Sum-rule bounds on the π polarizability of [CH₂CHCHNH₂]⁺

C₃H₆N⁺ is the planar all-trans zigzag CH₂–CH–CH–NH₂, numbered 1 to 4 in that order. Its chain bonds lie in the yz plane at ±30° to +y, with the even atoms towards +z, and all its angles are 120°. It has C1–C2 = 1.36, C2–C3 = 1.43, C3–N4 = 1.30, C–H = 1.09 and N–H = 1.01 Å. Ĥ is the Coulomb Hamiltonian of 4 π electrons (26 more are frozen) in 4 orbitals: π₁² π₂² of Hartree–Fock (RHF) in cc-pVDZ, and the 2 virtual π combinations closest to the STO-3G space. Its rounded integrals define a finite-basis problem, not the continuum one. Energies are in Eh, with totals counted from E(RHF) = −171.312 Eh. The Fock levels are π₁ −0.753 (60% on N4), π₂ −0.582 (48% on C2), π₃ −0.067 (43% on C3) and π₄ 0.141 (42% on C2). Percentages are uncertified weights of orbitals on atoms and, below, of vectors in excitations i → a of the RHF determinant (only the largest are listed).

ψ is the lowest of 20 ¹A′ states (in Cs). An excited state n, at ω above it, has strength s = |⟨n|Y|ψ⟩|², where Y sums the electrons' coordinates. Bound α_yy = 2Σs/ω, and likewise α_zz, in atomic units, from the sums m_k = Σsωᵏ, which are expectation values in ψ, and a sharp floor under ω. Bounds are rounded outwards. Widths are taken from the printed bounds; other table entries, intermediate steps and diagnostics use unrounded values.

Y takes ψ into 19 excited ¹A′ states, as 83% π₂ → π₃ and 7.7% π₁ → π₃. The lowest (88% π₂ → π₃) has ω ≥ Δ = 0.305. Both ψ and Δ come from an untimed diagonalization, and are then verified. The sums are m₀ = 4.62505, m₁ = 1.52765, m₂ = 0.537875 and m₃ = 0.213239. Putting every ω at Δ gives Unsöld's α_yy ≤ 2m₀/Δ = 9.2501/0.305 ≈ 30.4. The mean is a₁ = m₁/m₀ = 0.33030, so by convexity α_yy ≥ 9.2501/0.33030 ≈ 28.0. With the variance b₁² = m₂/m₀ − a₁² ≈ 0.00720, the worst case is a 2×2 matrix with elements a₁, b₁ and a* that has one level at Δ. That needs a* = 0.305 + 0.00720/(0.33030 − 0.305) ≈ 0.5896, so α_yy ≤ 9.2501/(0.33030 − 0.00720/0.5896) ≈ 29.1. From m₃ the true element is a₂ ≈ 0.7383, and 9.2501/(0.33030 − 0.00720/0.7383) ≈ 28.85 is a lower bound again. In general the sums through m_2k fix k Lanczos steps, and α_yy = 2m₀/(a₁ − b₁²/(a₂ − b₂²/…)). As the derivatives of 1/ω alternate in sign, this is too low when cut off after a_k (Gauss), and too high when closed by the a* that puts a pole at Δ (Radau):
k | a_k | b_k | a* | α_yy ≥ | ≤ | width/middle
1 | 0.3303 | 0.08485 | 0.5896 | 28.0 | 29.1 | 3.9%
2 | 0.7383 | 0.2503 | 0.7262 | 28.85 | 28.98 | 0.45%
3 | 0.9850 | 0.2945 | 0.6401 | 28.940 | 28.955 | 0.052%
4 | 1.077 | 0.4339 | 0.7357 | 28.9483 | 28.9513 | 0.010%

The 4 steps take 0.3 ms. At k = 2, Gauss puts the rounded strengths 4.448 at 0.313 and 0.177 at 0.755, and Radau 4.128 at 0.305, 0.457 at 0.502 and 0.040 at 0.988. The uncertified spectrum's main lines are 4.04 at 0.306 (88% π₂ → π₃), 0.287 at 0.372 (41% π₁ → π₃) and 0.164 at 0.542 (40% π₁ → π₄). Radau's pole at Δ gives 93% of its bound, and the real level 91% of α_yy. The upper side has 20% of the unrounded slack. The oscillator strengths sum to 2m₁ = 3.06, against 4 active electrons.

Z takes ψ into 19 excited ¹A′ states, as 32% π₁ → π₄, 32% π₂ → π₄ and 19% π₁ → π₃. The lowest (88% π₂ → π₃) has ω ≥ Δ = 0.305. Here m₀ = 1.047, so α_zz ≤ 2.095/0.305 ≈ 6.87, and then:
k | a_k | b_k | a* | α_zz ≥ | ≤ | width/middle
1 | 0.5033 | 0.1322 | 0.3931 | 4.16 | 4.57 | 9.4%
2 | 0.6314 | 0.2828 | 0.6406 | 4.404 | 4.469 | 1.5%
3 | 0.8791 | 0.3088 | 0.7047 | 4.4481 | 4.4579 | 0.22%

By each table's last row, the difference α_yy − α_zz lies in [24.4904, 24.5032], and its sign is settled at k = 1. At a frequency ν < 0.305, 2/ω becomes 1/(ω − ν) + 1/(ω + ν). At k = 4, the ν² coefficient of α_yy lies in [296.17, 296.61], and α_yy(ν) in:
ν | k = 1 | k = 2 | k = 4
0.091 | [30.3, 31.9] | [31.47, 31.69] | [31.6336, 31.6416]
0.18 | [39.8, 44.1] | [42.86, 43.72] | [43.480, 43.548]
0.27 | [84.4, 130.3] | [110, 128] | [121.7, 125.5]

Changing C1–C2 from 1.36 Å, with new orbitals:
C1–C2 | Δ | m₀ | a₁ | b₁ | α_yy at k = 1 | at k = 4
1.20 Å | 0.340 | 4.092 | 0.3752 | 0.0968 | [21.80, 22.75] | [22.6640, 22.6656]
1.50 Å | 0.272 | 5.125 | 0.2967 | 0.0858 | [34.5, 36.2] | [35.9466, 35.9515]
1.60 Å | 0.245 | 5.540 | 0.2738 | 0.0904 | [40.4, 42.9] | [42.6185, 42.6274]

So α_yy rises at each step from 1.20 Å to 1.60 Å.